LiBe⁶⁺ at a bond length of 2.5, 3dσ state: a lower bound for an excited state, by cutting at its nodes

An electron moves around two fixed nuclei on the z axis: A, of charge 4, at z = −1.25, and B, of charge 3, at z = 1.25. Its distances are a from A and b from B. In atomic units, without the constant Coulomb energy between A and B,
  H = −∇²/2 + V, with V = −4/a − 3/b.
Use the prolate spheroidal coordinates λ = 2(a + b)/5 and μ = 2(a − b)/5, and let p = λ² − μ², so that λ ≥ 1, −1 ≤ μ ≤ 1 and V = 4μ/(5p) − 28λ/(5p). The eigenfunctions with angular momentum 0 about the axis can be taken to be a function of λ times a function of μ. E is the energy of the one with no nodes in λ and two nodes in μ, named here by its united-atom limit. Numerically, E ≈ −3.60464 (computed). The task is to prove E ≥ −3.607 without a basis set.

On functions of λ and μ, 3.125p(H + 3.607) acts as the sum of
  L = −(λ² − 1)∂²/∂λ² − 2λ∂/∂λ + 11.271875λ² − 17.5λ and
  M = −(1 − μ²)∂²/∂μ² + 2μ∂/∂μ + 2.5μ − 11.271875μ².
Let F be L's eigenvalue with no nodes, and G be M's with two nodes. If −3.607 is replaced by a higher energy, F + G falls, because p > 0, and it vanishes at E. So the claim is that F + G ≥ 0. Numerically F ≈ −1.32811 and G ≈ 1.33650, so the two lower bounds can afford to lose 0.00839 between them.

To bound an eigenvalue with n nodes, cut the range at any n points. Vanishing there is n conditions, so by the min–max principle the eigenvalue is at least the lowest of the pieces' own lowest eigenvalues, for functions that vanish at the cuts. Nothing is lost if the cuts are at the true nodes. By Barta's inequality, a piece's lowest eigenvalue is at least the infimum of w = Lφ/φ, or Mφ/φ, for any smooth φ that is positive inside it. Take φ to be exp(−S) times a factor that vanishes at the cuts, with separate coefficients in S on each piece. Each round works on one variable, and first tries moving its cuts, if any are free to move. If there are none, or that wins back too little of the loss, it adds a term instead. The terms to try are drawn at random from a short list, with some constants sized from the computed mean of λ. They are judged by the total over the pieces, since moving the cuts can share out a gain. Optimized values are only computed. The losses come from the printed numbers, as does the final percentage, which is rounded up.

λ needs no cut.
On λ ≥ 1, with φ = exp(−αλ),
  w = −α²(λ² − 1) + (2α − 17.5)λ + 11.271875λ².
The best choice is α ≈ 2.48, for which inf w ≈ −1.526.

First cut μ at the nodes of the united atom's spherical harmonic, μ = −0.58 and 0.58. With only μ in S, some piece has no bound (computed), so include μ² too.
On −1 ≤ μ ≤ −0.58, with φ = (−0.58 − μ) exp(−αμ − βμ²),
  w = 2β(1 − μ²) + (2.5 − 2α)μ − (4β + 11.271875)μ² − 2α(1 − μ²)/(−0.58 − μ) − 2μ/(−0.58 − μ) − 4βμ(1 − μ²)/(−0.58 − μ) − (1 − μ²)(α + 2βμ)².
The best choice is α ≈ −0.298 and β ≈ −1.01, for which inf w ≈ −5.7.
On −0.58 ≤ μ ≤ 0.58, with φ = (0.58 + μ)(0.58 − μ) exp(−αμ − βμ²),
  w = 2β(1 − μ²) + (2.5 − 2α)μ − (4β + 11.271875)μ² − (6μ² − 2)/((0.58 + μ)(0.58 − μ)) − 4αμ(1 − μ²)/((0.58 + μ)(0.58 − μ)) − 8βμ²(1 − μ²)/((0.58 + μ)(0.58 − μ)) − (1 − μ²)(α + 2βμ)².
The best choice is α ≈ 0.170 and β ≈ −0.318, for which inf w ≈ 5.2.
On 0.58 ≤ μ ≤ 1, with φ = (μ − 0.58) exp(−αμ − βμ²),
  w = 2β(1 − μ²) + (2.5 − 2α)μ − (4β + 11.271875)μ² + 2α(1 − μ²)/(μ − 0.58) + 2μ/(μ − 0.58) + 4βμ(1 − μ²)/(μ − 0.58) − (1 − μ²)(α + 2βμ)².
The best choice is α ≈ −0.015 and β ≈ −0.740, for which inf w ≈ −1.1.

Round 1. The bounds lose 0.20 on F and 7.0 on G, so work on G. The lowest piece is −1 ≤ μ ≤ −0.58. A piece's level rises as it shrinks, so adjust the cuts numerically, towards equal bounds. Rounded, the new cuts are at μ = −0.804 and 0.697, and inf w on the pieces is 1.199, 1.175 and 1.188.

Round 2. The bounds lose 0.20 on F and 0.16 on G, so work on F. The best S is about 2.48λ, for which w is −1.33, −1.53, −0.80, 7.21 and 49.48 at λ = 1.03, 1.22, 1.6, 2.53 and 4.38. Try another term in S:
  term | inf w
  1/(1 + λ) | −1.3385
  λ² | not tried, as it would send w to −∞ for large λ
  ln(λ) | −1.3467
  1/λ | −1.3683
Keep 1/(1 + λ), so that S = αλ + β/(1 + λ).

Round 3. The bounds lose 0.010 on F and 0.16 on G, so work on G. An attempt to move the cuts gains little. The piece whose bound is furthest below its own computed level is −0.804 ≤ μ ≤ 0.697, where the best S is about 0.503μ − 0.86μ², for which w is 2.81, 1.18, 1.34, 1.40 and 1.18 at μ = −0.7, −0.4, −0.1, 0.3 and 0.6. Try another term in S:
  term | inf w on each piece
  ln(1 + μ²) | 1.201, 1.204, 1.196
  μ⁶ | 1.201, 1.175, 1.196
  μ³ | 1.201, 1.329, 1.197
  ln(2 + μ) | 1.201, 1.351, 1.197
Keep ln(2 + μ), which has the highest total, so that S = αμ + βμ² + γ ln(2 + μ).

Round 4. The bounds lose 0.010 on F and 0.14 on G, so work on G. The lowest piece is 0.697 ≤ μ ≤ 1. A piece's level rises as it shrinks, so adjust the cuts numerically, towards equal bounds. Rounded, the new cuts are at μ = −0.8055 and 0.701, and inf w on the pieces is 1.3074, 1.3105 and 1.3091.

Round 5. The bounds lose 0.010 on F and 0.029 on G, so work on G. An attempt to move the cuts gains little. The piece whose bound is furthest below its own computed level is −0.8055 ≤ μ ≤ 0.701, where the best S is about 1.55666μ − 1.1368μ² − 2.1 ln(2 + μ), for which w is 1.482, 1.317, 1.339, 1.313 and 1.908 at μ = −0.7, −0.4, −0.1, 0.3 and 0.6. Try another term in S:
  term | inf w on each piece
  1/(2 − μ) | 1.3075, 1.3105, 1.3093
  ln(1 + μ²) | 1.3075, 1.3153, 1.3093
  μ³ | 1.3075, 1.3134, 1.3093
  ln(2 − μ) | 1.3075, 1.3108, 1.3093
  μ⁶ | 1.3075, 1.3247, 1.3093
Keep μ⁶, which has the highest total, so that S = αμ + βμ² + γ ln(2 + μ) + δμ⁶.

Round 6. The bounds lose 0.010 on F and 0.029 on G, so work on G. The lowest piece is −1 ≤ μ ≤ −0.8055. A piece's level rises as it shrinks, so adjust the cuts numerically, towards equal bounds. Rounded, the new cuts are at μ = −0.8057 and 0.7014, and inf w on the pieces is 1.3218, 1.3202 and 1.3208.

Round 7. The bounds lose 0.010 on F and 0.016 on G, so work on G. An attempt to move the cuts gains little. The piece whose bound is furthest below its own computed level is −0.8057 ≤ μ ≤ 0.7014, where the best S is about 1.86612μ − 1.2323μ² − 2.74 ln(2 + μ) − 0.037μ⁶, for which w is 1.320, 1.320, 1.330, 1.328 and 2.561 at μ = −0.7, −0.4, −0.1, 0.3 and 0.6. Try another term in S:
  term | inf w on each piece
  ln(1 + μ²) | 1.3218, 1.3325, 1.3208
  ln(2 − μ) | 1.3218, 1.3319, 1.3208
  1/(2 + μ) | 1.3218, 1.3258, 1.3208
  1/(2 − μ) | 1.3218, 1.3333, 1.3208
Keep 1/(2 − μ), which has the highest total, so that S = αμ + βμ² + γ ln(2 + μ) + δμ⁶ + η/(2 − μ).

Round 8. The bounds lose 0.010 on F and 0.016 on G, so work on G. The lowest piece is 0.7014 ≤ μ ≤ 1. A piece's level rises as it shrinks, so adjust the cuts numerically, towards equal bounds. Rounded, the new cuts are at μ = −0.80582 and 0.70173, and inf w on the pieces is 1.3304, 1.3303 and 1.3302.

Round 9. The bounds lose 0.010 on F and 0.0063 on G, so work on F. The best S is about 2.9848λ + 2.16/(1 + λ), for which w is −1.335, −1.334, −1.313, −0.059 and 11.586 at λ = 1.03, 1.22, 1.6, 2.53 and 4.38. Try another term in S:
  term | inf w
  1/λ | −1.33014
  ln(2 + λ) | −1.32917
  1/(2 + λ) | −1.32853
Keep 1/(2 + λ), so that S = αλ + β/(1 + λ) + γ/(2 + λ).

The bounds are now about −1.32853 and 1.33024, whose sum is safely positive. So it is enough to prove F ≥ −1.3294 and G ≥ 1.3294. On each piece, try subsets of the terms, and keep the fewest that leave room for rounding. Round their coefficients one at a time, optimizing the rest again. With these rounded coefficients, each piece's inequality is one for a polynomial on an interval, and is proved by Bernstein subdivision:
  λ ≥ 1: φ = exp(−S) with S = 3.166λ + 0.42/(1 + λ) + 5.5/(2 + λ) gives w ≥ −1.3294
  −1 ≤ μ ≤ −0.80582: φ = (−0.80582 − μ) exp(−S) with S = 3.1343μ − 6.6/(2 − μ) gives w ≥ 1.3294
  −0.80582 ≤ μ ≤ 0.70173: φ = (0.80582 + μ)(0.70173 − μ) exp(−S) with S = 2.0056μ − 1.422μ² − 3.45 ln(2 + μ) − 0.06μ⁶ + 0.9/(2 − μ) gives w ≥ 1.3294
  0.70173 ≤ μ ≤ 1: φ = (μ − 0.70173) exp(−S) with S = −4.281μ − 0.042μ² + 8 ln(2 + μ) gives w ≥ 1.3294
Hence F + G ≥ 0, and E ≥ −3.607, which is within 0.066% of the computed E.